Slicing a planar region

(a) A particle is confined by hard walls to |x| < 1 and 0 < y < w, where w = 1/3 + x/6 − x²/6. Enclose the lowest eigenvalue E₀ of −∇².
(b) As in (a), with w = 1/2 + x/4 − x²/4.
(c) As in (a), with w = 1 + x/2 − x²/2.

Bounds are rounded outwards (lower ones down, upper ones up), and the constants 5.78 and 49/5 are rounded down. Gaps and percentages come from the rounded numbers as printed.

(a) As
  3/8 − w = 1/24 − x/6 + x²/6 = (1/6)(x − 1/2)² ≥ 0
the region fits in a rectangle, and E₀ ≥ π²(1/4 + 64/9) = 265π²/36 > 72.6. The region's area is 2/3 − 1/9 = 5/9, so by Faber–Krahn, with the unit disc's level above 5.78, E₀ ≥ 5.78π/(5/9) = 2601π/250 > 32.6.

Each vertical slice costs at least π²/w², and π² > 49/5. So for any f(x) > 0, E₀ ≥ inf U with U = 49/(5w²) − f″/f.

f = (1 − x)(1 + x)³ has −f″/f = −12x/((1 + x)²(x − 1)), and
  (1 − x)(2 − x)²(1 + x)²(U − 74) = 284/5 − 1524x/5 + 470x² − 62x³ − 222x⁴ + 74x⁵ = (x − 2/5)²[(1 − x)[(1 + x)(814/5 − 74x) + 3252/25] + 3988/125] + 8(x − 77/100)² + 571/6250 ≥ 0
so E₀ ≥ 74.

f = e^(4x − 4x²) has −f″/f = −8 + 64x − 64x², and
  (2 − x)²(1 + x)²(U − 232/3) = 172/15 − 256x/3 + 256x² − 832x³/3 − 64x⁴/3 + 192x⁵ − 64x⁶ = (x − 2/3)²(x − 1/3)²[(1 + x)(128 − 64x) + 640/9] + 5956/3645 ≥ 0
so E₀ ≥ 232/3 > 77.3.

The state g(x)√(2/w) sin(πy/w) has the energy ∫[g′² + π²g²/w² + (π²/3 + 1/4)g²w′²/w²] and the squared norm ∫g², if g(±1) = 0. For g = 3(1 + x)⁵(1 − x)²w = 1 + 7x/2 + 2x² − 6x³ − 8x⁴ + x⁵ + 6x⁶ + 2x⁷ − x⁸ − x⁹/2,
  ∫g′² = 49/2 − 220/3 + 206/5 + 2460/7 − 1919/3 + 4220/11 − 850/13 − 124/15 + 81/34 = 4210688/255255
  ∫g²/w² = 18 + 66 − 702/5 + 486/7 + 54 − 702/11 + 198/13 + 6/5 = 98304/5005
  ∫g²w′²/w² = 1/2 − 3/2 + 21/10 + 23/14 − 17/2 + 221/22 − 129/26 + 7/10 + 2/17 = 12288/85085
  ∫g² = 2 + 65/6 − 108/5 + 46/7 + 176/9 − 23 + 124/13 − 6/5 − 2/17 + 1/38 = 3448832/1322685
so E₀ ≤ [4210688/255255 + 3072/85085 + π²(98304/5005 + 4096/85085)]/(3448832/1322685) < 80.9.

So 77.3 ≤ E₀ ≤ 80.9, a gap of 4.5% of E₀ itself. Numerically (uncertified) E₀ ≈ 80.20. On the same scale the lower bounds 72.6, 32.6, 74.0 and 77.3 miss it by 9.5%, 59%, 7.7% and 3.6%, and the upper by 0.87%.

(b) As
  9/16 − w = 1/16 − x/4 + x²/4 = (1/4)(x − 1/2)² ≥ 0
the region fits in a rectangle, and E₀ ≥ π²(1/4 + 256/81) = 1105π²/324 > 33.6. The region's area is 1 − 1/6 = 5/6, so by Faber–Krahn, with the unit disc's level above 5.78, E₀ ≥ 5.78π/(5/6) = 867π/125 > 21.7.

f = (1 − x)(1 + x)³ has −f″/f = −12x/((1 + x)²(x − 1)), and
  (1 − x)(2 − x)²(1 + x)²(U − 351/10) = 82/5 − 544x/5 + 1977x²/10 − 231x³/10 − 1053x⁴/10 + 351x⁵/10 = (x − 1/3)²[(1 − x)[(1 + x)(819/10 − 351x/10) + 93/2] + 71/5] + (49/5)(x − 5/21)² ≥ 0
so E₀ ≥ 351/10 = 35.1.

f = e^(5x/2 − 5x²/2) has −f″/f = −5/4 + 25x − 25x², and
  (2 − x)²(1 + x)²(U − 287/8) = 83/10 − 97x/2 + 891x²/8 − 403x³/4 − 97x⁴/8 + 75x⁵ − 25x⁶ = (x − 1/2)²[(x − 1/2)²[(1 + x)(50 − 25x) + 203/8] + 99/8] + 317/640 ≥ 0
so E₀ ≥ 287/8 > 35.8.

For g = 2(1 + x)³(1 − x)w = 1 + 5x/2 + x²/2 − 3x³ − 2x⁴ + x⁵/2 + x⁶/2,
  ∫g′² = 25/2 − 88/3 + 31 + 50/7 − 167/18 + 18/11 = 9472/693
  ∫g²/w² = 8 + 32/3 − 16 + 32/7 + 8/9 = 512/63
  ∫g²w′²/w² = 1/2 − 4/3 + 11/5 − 10/7 + 1/18 + 2/11 = 608/3465
  ∫g² = 2 + 29/6 − 15/2 + 3 + 1/3 − 7/22 + 1/26 = 1024/429
so E₀ ≤ [9472/693 + 152/3465 + π²(512/63 + 608/10395)]/(1024/429) < 39.6.

So 35.8 ≤ E₀ ≤ 39.6, a gap of 9.7% of E₀ itself. Numerically (uncertified) E₀ ≈ 39.02. On the same scale the lower bounds 33.6, 21.7, 35.1 and 35.8 miss it by 14%, 44%, 10% and 8.3%, and the upper by 1.5%.

(c) As
  9/8 − w = 1/8 − x/2 + x²/2 = (1/2)(x − 1/2)² ≥ 0
the region fits in a rectangle, and E₀ ≥ π²(1/4 + 64/81) = 337π²/324 > 10.26. The region's area is 2 − 1/3 = 5/3, so by Faber–Krahn, with the unit disc's level above 5.78, E₀ ≥ 5.78π/(5/3) = 867π/250 > 10.89.

f = e^(3x/2 − 3x²/2) has −f″/f = 3/4 + 9x − 9x², and
  (2 − x)²(1 + x)²(U − 10) = 11/5 − x + 111x²/4 − 89x³/2 − x⁴/4 + 27x⁵ − 9x⁶ = x²(1 − x)²[(1 + x)(18 − 9x) + 35/4] + x² + (11/5 − x) ≥ 0
so E₀ ≥ 10.

f = (1 − x)(1 + x)² has −f″/f = −2(1 + 3x)/((1 + x)²(x − 1)), and
  (1 − x)(2 − x)²(1 + x)²(U − 11) = 16/5 − 116x/5 + 55x² − 5x³ − 33x⁴ + 11x⁵ = (x − 1/4)²[(1 + x)(1 − x)(55/2 − 11x) + (37/2 − 135x/16)] + (x + 1/2)² + (3/40 + 19x/1280) ≥ 0
so E₀ ≥ 11.

For g = (1 + x)²(1 − x)w = 1 + 3x/2 − x² − 2x³ + x⁵/2,
  ∫g′² = 9/2 − 28/3 + 87/5 − 60/7 + 25/18 = 1696/315
  ∫g²/w² = 2 − 2/3 − 2/5 + 2/7 = 128/105
  ∫g²w′²/w² = 1/2 − 5/6 + 11/10 − 11/14 + 2/9 = 64/315
  ∫g² = 2 + 1/6 − 2 + 11/7 − 4/9 + 1/22 = 928/693
so E₀ ≤ [1696/315 + 16/315 + π²(128/105 + 64/945)]/(928/693) < 13.55.

So 11.00 ≤ E₀ ≤ 13.55, a gap of 19% of E₀ itself. Numerically (uncertified) E₀ ≈ 13.374. On the same scale the lower bounds 10.26, 10.89, 10.00 and 11.00 miss it by 23%, 19%, 25% and 18%, and the upper by 1.3%.